Two equal rooms joined by two doors

The hard box 0 < x < 8, 0 < y < 6 has a thin hard wall at x = 4, open for 0 < y < 2 and 4 < y < 5. Bound the lowest levels of the continuum −∇².

Bounds, including those on the lowest level's shift, are rounded outwards (lower ones down, upper ones up). Gaps and the shift come from the printed numbers.

Without the wall, the first levels are 25π²/576 = 0.4284 and 13π²/144 = 0.891006. With the doors shut, the first is 13π²/144 = 0.891006. At energy E, the mode sin qy with q = mπ/6 has κ = √(q² − E), and with unit value at the wall and zero at both ends, its slope drops there by D = 2κ coth 4κ.

Weinstein's method lowers the levels by relaxing ψ = 0 on the wall to the single condition ∫gψ dy = 0. Take g = 12 on (2, 2.25), 5 on (2.25, 3.75), 9 on (3.75, 4), 7 on (5, 5.25) and 1 on (5.25, 6), so that G = ∫g sin qy dy = [12 cos(2q) − 7 cos(9q/4) + 4 cos(15q/4) − 9 cos(4q) + 7 cos(5q) − 6 cos(21q/4) − cos(6q)]/q. At E = 0.819:

m | κ | D | G | G²/D ≤
1 | 0.73814i | −7.716 | 12.933 | −21.67
2 | 0.5269 | 1.085 | −1.071 | 1.06
3 | 1.284 | 2.568 | −4.801 | 8.98
4 | 1.889 | 3.778 | −2.865 | 2.18
5 | 2.4566 | 4.913 | 1.949 | 0.78
6 | 3.0084 | 6.017 | −0.916 | 0.14
7 | 3.5517 | 7.1034 | 4.4277 | 2.76
8 | 4.090 | 8.180 | 0.716 | 0.07
9 | 4.6247 | 9.249 | −4.527 | 2.22
10 | 5.157 | 10.31 | 0.596 | 0.04

The later terms add at most 3.26, for a total of at most −0.18. A negative total means that the constraint removes the one level below E, so λ₁ ≥ 0.819. From above, let ψ solve −∇²ψ = Eψ in each room. Across the doors it is piecewise linear, with 0 at the ends and 5 at 1, 6 at 1.5 and 4 at 4.5. Its transform is F = [3 sin(q) + 14 sin(3q/2) − 12 sin(2q) − 8 sin(4q) + 16 sin(9q/2) − 8 sin(5q)]/q². At E = 0.837:

m | κ | D | F | F²D ≤
1 | 0.75023i | −10.596 | 5.0799 | −273.4
2 | 0.5095 | 1.054 | 3.704 | 14.5
3 | 1.277 | 2.554 | 6.571 | 110.3
4 | 1.884 | 3.768 | 2.961 | 33.1
5 | 2.453 | 4.906 | −0.933 | 4.3
6 | 3.0054 | 6.011 | 0.203 | 0.3
7 | 3.549 | 7.098 | −2.682 | 51.1
8 | 4.0877 | 8.175 | −0.740 | 4.5
9 | 4.6227 | 9.245 | 1.180 | 12.9
10 | 5.155 | 10.31 | −0.294 | 0.9

The later terms add at most 40.1, for a total of at most −1.4. This has the sign of ∫|∇ψ|² − Eψ², so λ₁ ≤ 0.837. With several functions of each kind the sums become matrices, whose negative eigenvalues count the levels. The first row below starts afresh, with a constant g on each piece of wall and a single hat function in each door, and later rows subdivide these, most finely near the wall's tips. Levels that the first row already fixes to within 0.05% are left out.

functions g, ψ | λ₁ | λ₃ | λ₅ | λ₁'s gap/shift | time
2, 2 | 0.807 to 0.846 | 1.32 to 1.59 | 2.25 to 2.45 | 59% | 0.2 s
9, 6 | 0.820 to 0.831 | 1.527 to 1.552 | 2.328 to 2.374 | 17% | 0.2 s
16, 13 | 0.8233 to 0.8260 | 1.535 to 1.542 | 2.343 to 2.355 | 4.1% | 0.3 s
33, 30 | 0.82447 to 0.82470 | 1.538 to 1.539 | 2.347 to 2.349 | 0.35% | 0.5 s

The shift of λ₁ from the shut room is 0.06630 to 0.06654, and the table divides by the first. This shift is also the splitting from the lowest odd state, since that ignores the doors.